Foreseeing from small pieces where a 2-RDM bound needs help: 10 electrons in 8 orbitals of the cation [OH+]=CS

The cation CH₃OS⁺ (SMILES [OH+]=CS). Bond lengths in Å: O–C 1.28; C–S 1.66; O–H4 0.98; S–H6 1.35. We keep 10 electrons in 8 localized RHF/6-31G* orbitals, and freeze the other 22. Filled in the mean field: 1 = σ(O–H4), 2 = σ(S–H6), 3 = sp(S), 4 = π(O–C), 5 = π(C–S). Empty: 6 = π*(O–C–S), 7 = σ*(S–H6), 8 = σ*(O–H4).

H = Σ h_pq E_pq + ½ Σ (pq|rs)(E_pq E_rs − δ_qr E_ps), where E_pq = a_p†a_q + b_p†b_q, and a and b annihilate up and down electrons. Our bounds are for this finite model, defined by these rounded integrals, with h_pq = h_qp, (pq|rs) = (qp|rs) = (rs|pq) and all others zero. Repulsion integrals under 8 were replaced by their mean field. All energies are in millihartree.
h11 = −4392, h22 = −3863, h33 = −3696, h44 = −3996, h55 = −3489, h66 = −3264, h77 = −3015, h88 = −2948, h12 = −13, h13 = −5, h18 = −500, h23 = −208, h27 = −239, h28 = −12, h37 = −73, h38 = −9, h45 = 4, h46 = −205, h56 = −37, h78 = −13
(11|11) = 866, (11|22) = 182, (11|33) = 156, (11|44) = 620, (11|55) = 196, (11|66) = 348, (11|77) = 175, (11|88) = 705, (22|22) = 637, (22|33) = 373, (22|44) = 217, (22|55) = 380, (22|66) = 275, (22|77) = 551, (22|88) = 168, (33|33) = 590, (33|44) = 184, (33|55) = 425, (33|66) = 284, (33|77) = 379, (33|88) = 145, (44|44) = 687, (44|55) = 238, (44|66) = 417, (44|77) = 207, (44|88) = 504, (55|55) = 436, (55|66) = 344, (55|77) = 358, (55|88) = 179, (66|66) = 500, (66|77) = 264, (66|88) = 298, (77|77) = 538, (77|88) = 162, (88|88) = 679
(14|14) = 53, (16|16) = 11, (18|18) = 173, (23|23) = 19, (25|25) = 23, (27|27) = 134, (35|35) = 62, (36|36) = 19, (37|37) = 42, (45|45) = 8, (46|46) = 86, (48|48) = 19, (56|56) = 73, (57|57) = 16
(11|12) = 13, (11|18) = 106, (11|38) = 11, (11|45) = −17, (11|46) = 134, (11|56) = −60, (22|18) = 23, (22|23) = 33, (22|27) = −31, (22|28) = 12, (22|37) = 62, (22|46) = −19, (22|56) = 59, (33|18) = 15, (33|27) = 88, (33|37) = −22, (33|38) = −12, (33|45) = −12, (33|46) = −32, (33|56) = 85, (44|18) = 150, (44|45) = −9, (44|46) = 126, (44|56) = −75, (55|18) = 23, (55|23) = 13, (55|27) = 67, (55|46) = −40, (55|56) = 43, (66|18) = 60, (66|27) = 33, (66|45) = 25, (66|46) = −38, (66|56) = −82, (77|18) = 21, (77|23) = 15, (77|27) = −62, (77|28) = 9, (77|37) = 41, (77|46) = −19, (77|56) = 52, (88|12) = 11, (88|38) = 11, (88|45) = −12, (88|46) = 101, (88|56) = −48
(14|16) = 23, (14|48) = 26, (14|68) = 14, (16|48) = 12, (18|45) = −8, (18|46) = 50, (18|56) = −12, (23|27) = 16, (23|37) = 24, (23|56) = 11, (25|26) = 11, (25|35) = 18, (25|36) = 10, (25|57) = 17, (25|67) = 8, (26|35) = 10, (26|57) = 8, (27|37) = −11, (27|46) = −11, (27|56) = 19, (35|36) = 33, (35|57) = 13, (35|67) = 8, (37|56) = 8, (45|46) = −20, (45|56) = −18, (46|56) = 10, (48|68) = 9, (57|67) = 8

We want to raise a lower bound on the energy E of the lowest singlet. In a large molecule, trying every condition would be too slow. Can small pieces of it, as in the method of increments, tell us which to add? The variational 2-RDM (two-electron reduced density matrix) lower bound, or bootstrap, is a semidefinite program. Its unknowns are the one- and two-body moments (expectation values), and it minimizes ⟨H⟩ under conditions that the true state meets. The moments that it finds, the minimizer, need not be those of any state. They can be taken real, and averaged over spin rotations and the changes of orbitals' signs that leave H unchanged. We start with the sum rules ⟨N⟩ = 10, ⟨E_pq N⟩ = 10⟨E_pq⟩ and ⟨S²⟩ = 0, and with ⟨O†O⟩ ≥ 0 for every O that removes two electrons (the P condition), adds two (Q) or moves one (G). At each step we try several further conditions, and keep the cheapest that gains at least three quarters as much as the best.

For orbital 1, say, α1 = a1†a1, β1 = b1†b1, α1′ = 1 − α1, n1 = E11, m1 = 2 − n1, S1 is its spin, and z1, s1 and d1 project on zero, single and double occupation. A configuration lists the number of electrons in each orbital. The upper bound comes from a truncated configuration-interaction (CI) trial state, here CISDT (up to three electrons moved from 22222000), at −24150.063. Its main configurations, with their weights rounded down, are 22222000 96.3%, 20222020 0.85%, 22220200 0.77%, 02222002 0.58%, 22202200 0.54%, 12212101 0.25%. We build several such states with the help of full CI, which is affordable here, and pick one with a small error. Full CI also guides the search, by showing how much is left to gain. Numbers are computed in floating point unless they are called proved. Proved bounds are rounded outwards. Unproved energies and gains can be off by 1 in their last digit, as we round them so that they add up. Working uses the printed numbers, an expectation value given without working uses the unrounded moments, and a 0 may be a small number rounded.

We group each empty orbital with the filled one with which it has the largest exchange integral (pq|pq), which gives {1,8}, {2,7}, {3}, {4,6} and {5}. A piece is a few of these groups, with the other orbitals frozen at their mean-field occupations. P, Q and G are exact for two electrons or two holes, so the error starts with pairs of groups. We compare them with the lowest singlet of each such piece that has two to four empty orbitals.
piece | filled orbitals | largest integral that excites both | gap
{1,2,7,8} | σ(O–H4) and σ(S–H6) | none | 0.000
{1,4,6,8} | σ(O–H4) and π(O–C) | (18|46) = 50 | 0.630
{2,4,6,7} | σ(S–H6) and π(O–C) | (27|46) = −11 | 0.032
If these errors simply added, the whole bound's would be 0.662.

Step 1. P, Q and G give −24155.469, which leaves a gap of 5.406. We show a few of the moments, rounded, in units of 10⁻⁴. We mostly pick ones that differ a lot from the trial state's, or that a test below depends on.
moment | meaning | trial state | minimizer
d8 | σ*(O–H4) doubly occupied | 60 | 75
m1m5 | holes in σ(O–H4) times holes in π(C–S) | 5 | 177
m2n7 | holes in σ(S–H6) times electrons in σ*(S–H6) | 371 | 427
m5n7 | holes in π(C–S) times electrons in σ*(S–H6) | 15 | 165
n6n7 | electrons in π*(O–C–S) times electrons in σ*(S–H6) | 14 | 199
S6·S8 | spin correlation of π*(O–C–S) and σ*(O–H4) | −9 | −30
E65² | a pair from π(C–S) to π*(O–C–S) | −1733 | −2082
Against the trial state, the minimizer changes the terms of H that move no electrons by +8.25. Among the others, it saves most on moving a pair from π(C–S) to π*(O–C–S) (−2.55), then a pair from π(O–C) to π*(O–C–S) (−2.13), then a pair from σ(O–H4) to σ*(O–H4) (−1.86).
With K = n6 + n7 + n8 electrons excited, ⟨K(K − 1)⟩/⟨K⟩ would be 1 for double excitations alone. It is 0.97 in the trial state and 1.92 in the minimizer, whose excitations come in larger bunches.

To find the numbered tests, we scan thousands of simple inequalities at the minimizer, and pick a few that it breaks, favouring short ones with a large estimated gain.

(1) X = α2′ + α3′ + α5′ − α7 takes integer values, so X(X − 1) ≥ 0.
⟨½X(X − 1)⟩ = ⟨α7 + α2′α3′ + α2′α5′ − α2′α7 + α3′α5′ − α3′α7 − α5′α7⟩ = 128 + 3 + 12 − 108 + 1 − 16 − 40 = −20, which is impossible. The trial state gives 0.

(2) The spin of σ*(O–H4) can't pair fully with σ(O–H4) and π*(O–C–S) at once. They have spin j ≤ 1, and its product with a spin ½ is at least −(j + 1)/2. So S8·(S1 + S6) ≥ −s8.
⟨s8 + S1·S8 + S6·S8⟩ = 37 + (−20) + (−30) = −13, which is impossible. The trial state gives 2.

Erdahl's T1 condition is ⟨O†O + OO†⟩ ≥ 0 for any sum O of products of three annihilators. The three-body terms cancel. T2 is like T1, but for products of a creator followed by two annihilators. Braces limit O to some orbitals. Doublet or quartet limits O to that spin. We can ask that a few orbitals have a positive reduced density matrix, with only the electron numbers and spins that the other orbitals can complete. Its higher moments are new unknowns, shared with any other condition on those orbitals.
A condition's cost is its number of Lagrange multipliers: one for an equation or inequality, and r(r + 1)/2 for each spin block with r rows, which makes 6304 for P, Q and G. Its gain is the rise in the bound when we add it and solve again. Its gain in its piece is defined in the same way, for the piece made of its own orbitals, with the conditions kept so far that lie there.
condition | cost | gain in its piece | gain
T1 on {1,2,7,8} | 220 | 0.000 | 0.019
T1 on {1,4,6,8} | 220 | 0.523 | 1.079
quartet T2 on {1,2,7,8} | 300 | 0.000 | 0.016
quartet T2 on {2,4,6,7} | 300 | 0.017 | 0.164
density matrix of {1,4,6,8} | 902 | 0.630 | 2.570
density matrix of {2,4,6,7} | 902 | 0.032 | 0.358
We keep the density matrix of {1,4,6,8}, and the gap falls to 2.836.

Step 2.
moment | meaning | trial state | minimizer
d7 | σ*(S–H6) doubly occupied | 101 | 118
z5 | π(C–S) empty | 80 | 102
n6n7 | electrons in π*(O–C–S) times electrons in σ*(S–H6) | 14 | 163
n7n8 | electrons in σ*(S–H6) times electrons in σ*(O–H4) | 0 | 121
E72² | a pair from σ(S–H6) to σ*(S–H6) | −1815 | −1924
⟨K(K − 1)⟩/⟨K⟩ is 1.64, against 0.97 in the trial state.

The negative eigenvalues of the whole T1 matrix, over spin orbitals, add up to −441 in those units, with most weight on products of the orbitals 568 (14%), 257 (9%), 368 (8%) and 127 (8%). Those of T2 add up to −2769, led by 6†27 (4%), 7†27 (4%), 5†56 (3%) and 2†27 (3%).

(3) This tests the amplitude for moving two electrons from σ(S–H6) and π*(O–C–S) to π(C–S) and σ*(S–H6) with the T2 operators u = b5†a5a6, v = b2†a5a7 and w = b5†a2a7, writing (u,v) for ⟨u†v + vu†⟩.
(u,u) = ⟨α5β5′α6 + α5′β5α6′⟩ = ⟨α5′ − α5′β5′ − α5′α6 + β5′α6⟩ = 118 − 102 − 118 + 103 = 1
(v,v) = ⟨β2′α5α7 + β2α5′α7′⟩ = ⟨α5′ − β2′α5′ + β2′α7 − α5′α7⟩ = 118 − 22 + 105 − 27 = 174
(w,w) = ⟨α2β5′α7 + α2′β5α7′⟩ = ⟨α2′ − α2′β5′ − α2′α7 + β5′α7⟩ = 107 − 22 − 107 + 32 = 10
(u,v) = ⟨−a7†b5†b2a6⟩ = 47
(u,w) = ⟨a2†a7†a6a5⟩ = 0
(v,w) = ⟨−a5†b5†b2a2⟩ = −14
For O = 4u − v − w, (O,O) = 16(1) + 174 + 10 − 8(47) − 8(0) + 2(−14) = −204, which is impossible. The trial state gives 64.

(4) The spin of π(C–S) can couple to σ*(S–H6) only while that holds one electron, and S5·S7 is −¾ in a singlet and ¼ in a triplet. So S5·S7 ≤ ¼ s7.
⟨¼ s7 − S5·S7⟩ = ¼(14) − 8 = −4.5, which is impossible. The trial state gives 1.9.

T2′ extends T2 by letting each of its two squares add its own single annihilators, on any of the same orbitals, to O.
condition | cost | gain in its piece | gain
T1 on {1,2,7,8} | 220 | 0.000 | 0.009
T1 on {1,4,6,8} | 220 | 0.000 | 0.000
quartet T2 on {1,2,7,8} | 300 | 0.000 | 0.011
quartet T2 on {1,4,6,8} | 300 | 0.000 | 0.000
quartet T2 on {2,4,6,7} | 300 | 0.017 | 0.049
T1 on {1,2,3,7,8} | 875 | 0.002 | 0.030
density matrix of {2,4,6,7} | 902 | 0.032 | 0.240
quartet T2 on {1,2,3,7,8} | 1275 | 0.002 | 0.088
T2′ on {1,4,6,8} | 2928 | 0.000 | 0.000
The last addition has cut the gain of T1 on {1,4,6,8} from 1.079 to 0.000. We keep the density matrix of {2,4,6,7}, and the gap falls to 2.596.

Step 3. The unit is now 10⁻⁵.
moment | meaning | trial state | minimizer
m1n7 | holes in σ(O–H4) times electrons in σ*(S–H6) | 1 | 1006
m4n6 | holes in π(O–C) times electrons in π*(O–C–S) | 2694 | 3014
m5n6 | holes in π(C–S) times electrons in π*(O–C–S) | 3444 | 4117
n7n8 | electrons in σ*(S–H6) times electrons in σ*(O–H4) | 1 | 1290
E72² | a pair from σ(S–H6) to σ*(S–H6) | −18145 | −19181
⟨K(K − 1)⟩/⟨K⟩ is 1.49, against 0.97 in the trial state.

(5) X = α6 + β6 − β4′ − β5′ takes integer values, so X(X − 1) ≥ 0.
⟨½X(X − 1)⟩ = ⟨β4′ + β5′ + β4′β5′ − β4′α6 − β4′β6 − β5′α6 − β5′β6 + α6β6⟩ = 877 + 1100 + 35 − 658 − 849 − 966 − 1093 + 1513 = −41, which is impossible. The trial state gives 32.

From here on, if no candidate gains much, we also try T2′ on one or two pieces of three groups, which we pick by an estimate on the whole molecule.
condition | cost | gain in its piece | gain
T1 on {2,4,6,7} | 220 | 0.000 | 0.000
quartet T2 on {1,2,7,8} | 300 | 0.000 | 0.034
quartet T2 on {1,2,3,7,8} | 1275 | 0.002 | 0.122
T1 on {1,2,4,6,7,8} | 2695 | 0.007 | 0.049
T2′ on {2,3,4,6,7} | 10455 | 0.025 | 0.226
T2′ on {2,4,5,6,7} | 10455 | 0.168 | 0.590
We keep T2′ on {2,4,5,6,7}, and the gap falls to 2.006.

Step 4. The unit is now 10⁻⁴.
moment | meaning | trial state | minimizer
z3 | sp(S) empty | 7 | 11
m1n7 | holes in σ(O–H4) times electrons in σ*(S–H6) | 0 | 95
n7n8 | electrons in σ*(S–H6) times electrons in σ*(O–H4) | 0 | 103
E72² | a pair from σ(S–H6) to σ*(S–H6) | −1815 | −1912
E32n7 | an electron from σ(S–H6) to sp(S), times electrons in σ*(S–H6) | 95 | 111
Against the trial state, the minimizer changes the terms of H that move no electrons by +5.09. Among the others, it saves most on moving a pair from σ(S–H6) to σ*(S–H6) (−1.31), then a pair from σ(O–H4) to σ*(O–H4) (−1.27), then a pair from π(C–S) to π*(O–C–S) (−0.71).
⟨K(K − 1)⟩/⟨K⟩ is 1.36, against 0.97 in the trial state.

The negative eigenvalues of T1 add up to −236, led by 368 (16%), 127 (11%), 568 (9%) and 468 (9%). Those of T2 add up to −1295, led by 1†38 (4%), 8†27 (3%), 8†18 (3%) and 7†27 (2%).

(6) This tests the amplitude for moving an electron from σ(S–H6) to sp(S) with the T2 operators u = b3†a3a7, v = b2†a3a7 and w = b7†a3a7.
(u,u) = ⟨α3β3′α7 + α3′β3α7′⟩ = ⟨α3′ − α3′β3′ − α3′α7 + β3′α7⟩ = 16 − 11 − 16 + 15 = 4
(v,v) = ⟨β2′α3α7 + β2α3′α7′⟩ = ⟨α3′ − β2′α3′ + β2′α7 − α3′α7⟩ = 16 − 7 + 101 − 16 = 94
(w,w) = ⟨α3α7β7′ + α3′α7′β7⟩ = ⟨α7 − α3′α7 + α3′β7 − α7β7⟩ = 122 − 16 + 15 − 112 = 9
(u,v) = ⟨b3†b2α3′ − b3†b2α7⟩ = 6 − 29 = −23
(u,w) = ⟨b7†b3α3′ − b7†b3α7⟩ = −1 − (−1) = 0
(v,w) = ⟨b7†b2α3′ − b7†b2α7⟩ = 1 − 5 = −4
For O = 9u + 2v + w, (O,O) = 81(4) + 4(94) + 9 + 36(−23) + 18(0) + 4(−4) = −135, which is impossible. The trial state gives 19.2.

condition | cost | gain in its piece | gain
T1 on {1,4,6,8} | 220 | 0.000 | 0.000
quartet T2 on {2,4,6,7} | 300 | 0.000 | 0.000
quartet T2 on {1,3,4,6,8} | 1275 | 0.002 | 0.010
quartet T2 on {2,3,4,6,7} | 1275 | 0.010 | 0.063
quartet T2 on {2,4,5,6,7} | 1275 | 0.000 | 0.000
T2′ on {1,2,7,8} | 2928 | 0.000 | 0.030
T2′ on {2,3,4,6,7} | 10455 | 0.025 | 0.154
We keep T2′ on {2,3,4,6,7}, and the gap falls to 1.852.

Step 5. The unit is now 10⁻⁵.
moment | meaning | trial state | minimizer
m1m2 | holes in σ(O–H4) times holes in σ(S–H6) | 1 | 595
m1n7 | holes in σ(O–H4) times electrons in σ*(S–H6) | 1 | 997
m1n8 | holes in σ(O–H4) times electrons in σ*(O–H4) | 2667 | 2873
n7n8 | electrons in σ*(S–H6) times electrons in σ*(O–H4) | 1 | 1011
E72² | a pair from σ(S–H6) to σ*(S–H6) | −18145 | −19100
⟨K(K − 1)⟩/⟨K⟩ is 1.34, against 0.97 in the trial state.

(7) This tests the spins and occupations of σ(O–H4), σ(S–H6) and σ*(O–H4) with the T2 operators u = a2†a1a8, v = b2†a1b8 and w = b2†b1a8.
(u,u) = ⟨α1α2′α8 + α1′α2α8′⟩ = ⟨α1′ − α1′α2′ − α1′α8 + α2′α8⟩ = 806 − 158 − 789 + 140 = −1, which is already impossible
(v,v) = ⟨α1β2′β8 + α1′β2β8′⟩ = ⟨α1′ − α1′β2′ − α1′β8 + β2′β8⟩ = 806 − 139 − 647 + 140 = 160
(w,w) = ⟨β1β2′α8 + β1′β2α8′⟩ = ⟨β1′ − β1′β2′ − β1′α8 + β2′α8⟩ = 806 − 158 − 647 + 152 = 153
(u,v) = ⟨a2†b8†b2a8⟩ = −12
(u,w) = ⟨a1†b2†b1a2⟩ = −19
(v,w) = ⟨−a1†b8†b1a8⟩ = −142
For O = 2u + v + w, (O,O) = 4(−1) + 160 + 153 + 4(−12) + 4(−19) + 2(−142) = −99, which is impossible. The trial state gives 77.

condition | cost | gain in its piece | gain
T1 on {2,4,6,7} | 220 | 0.000 | 0.000
quartet T2 on {1,2,5,7,8} | 1275 | 0.000 | 0.008
quartet T2 on {2,3,4,6,7} | 1275 | 0.000 | 0.000
T1 on {1,2,4,6,7,8} | 2695 | 0.007 | 0.026
T2′ on {1,2,7,8} | 2928 | 0.000 | 0.035
T2′ on {1,4,5,6,8} | 10455 | 0.112 | 0.138
We keep T2′ on {1,4,5,6,8}, and the gap falls to 1.714.

Step 6.
moment | meaning | trial state | minimizer
m1n6 | holes in σ(O–H4) times electrons in π*(O–C–S) | 323 | 427
m1n7 | holes in σ(O–H4) times electrons in σ*(S–H6) | 1 | 864
m1n8 | holes in σ(O–H4) times electrons in σ*(O–H4) | 2667 | 2840
n7n8 | electrons in σ*(S–H6) times electrons in σ*(O–H4) | 1 | 858
E72² | a pair from σ(S–H6) to σ*(S–H6) | −18145 | −19085
⟨K(K − 1)⟩/⟨K⟩ is 1.30, against 0.97 in the trial state.

The negative eigenvalues of T1 add up to −1743, led by 368 (9%), 128 (9%), 468 (7%) and 168 (7%). Those of T2 add up to −10666, led by 2†27 (3%), 7†27 (3%), 8†18 (2%) and 7†67 (2%).

(8) This tests the amplitude for moving an electron from σ*(S–H6) to σ*(O–H4) with the T1 operators u = a1a6a8 and v = a1a6a7.
(u,u) = ⟨α1α6α8 + α1′α6′α8′⟩ = ⟨α1′ − α1′α6 − α1′α8 + α6α8⟩ = 795 − 87 − 778 + 71 = 1
(v,v) = ⟨α1α6α7 + α1′α6′α7′⟩ = ⟨α1′ − α1′α6 − α1′α7 + α6α7⟩ = 795 − 87 − 235 + 111 = 584
(u,v) = ⟨−a8†a7α1′ + a8†a7α6⟩ = −26 + (−49) = −75
For O = 11u + v, (O,O) = 121(1) + 584 + 22(−75) = −945, which is impossible. The trial state gives 624.

condition | cost | gain in its piece | gain
T1 on {1,2,5,7,8} | 875 | 0.000 | 0.017
T1 on {2,3,4,6,7} | 875 | 0.000 | 0.015
T1 on {2,4,5,6,7} | 875 | 0.000 | 0.008
density matrix of {1,2,7,8} | 902 | 0.000 | 0.071
T1 on {1,2,4,6,7,8} | 2695 | 0.007 | 0.029
T2′ on {1,2,7,8} | 2928 | 0.000 | 0.035
T2′ on {1,4,6,8} | 2928 | 0.000 | 0.000
T2′ on {1,2,3,7,8} | 10455 | 0.003 | 0.074
T2′ on {1,2,4,6,7,8} | 30201 | 0.097 | 0.095
We keep T2′ on {1,2,3,7,8}, and the gap falls to 1.640.

At six of the six steps, a condition with the largest gain in its piece also gained most in the whole. These six additions cost 43624. Leaving out each addition in turn would lose 0.052, 0.001, 0.329, 0.089, 0.133 and 0.074. For comparison, P, Q and G would leave 2.443 with all of T1 at a cost of 15792, or 1.061 with all of T2′ at a cost of 164856.

For the conditions that we kept, the Lagrange multipliers write H as a constant plus terms with nonnegative expectation values (a sum-of-squares certificate, too long to print). Rounding them and the trial state, checking in exact arithmetic and rounding the result outwards proves −24151.704 ≤ E ≤ −24150.062.
Evaluating the certificate in the trial state shows where the remaining gap is, rounded so as to add up: 0.075 in P, 0.129 in Q, 0.434 in G, 0.095 in the density matrix of {1,4,6,8}, 0.017 in the density matrix of {2,4,6,7}, 0.238 in T2′ on {2,4,5,6,7}, 0.177 in T2′ on {2,3,4,6,7}, 0.398 in T2′ on {1,4,5,6,8} and 0.077 in T2′ on {1,2,3,7,8}. Full CI gives −24151.075, so 1.012 of the gap is the trial state's own error.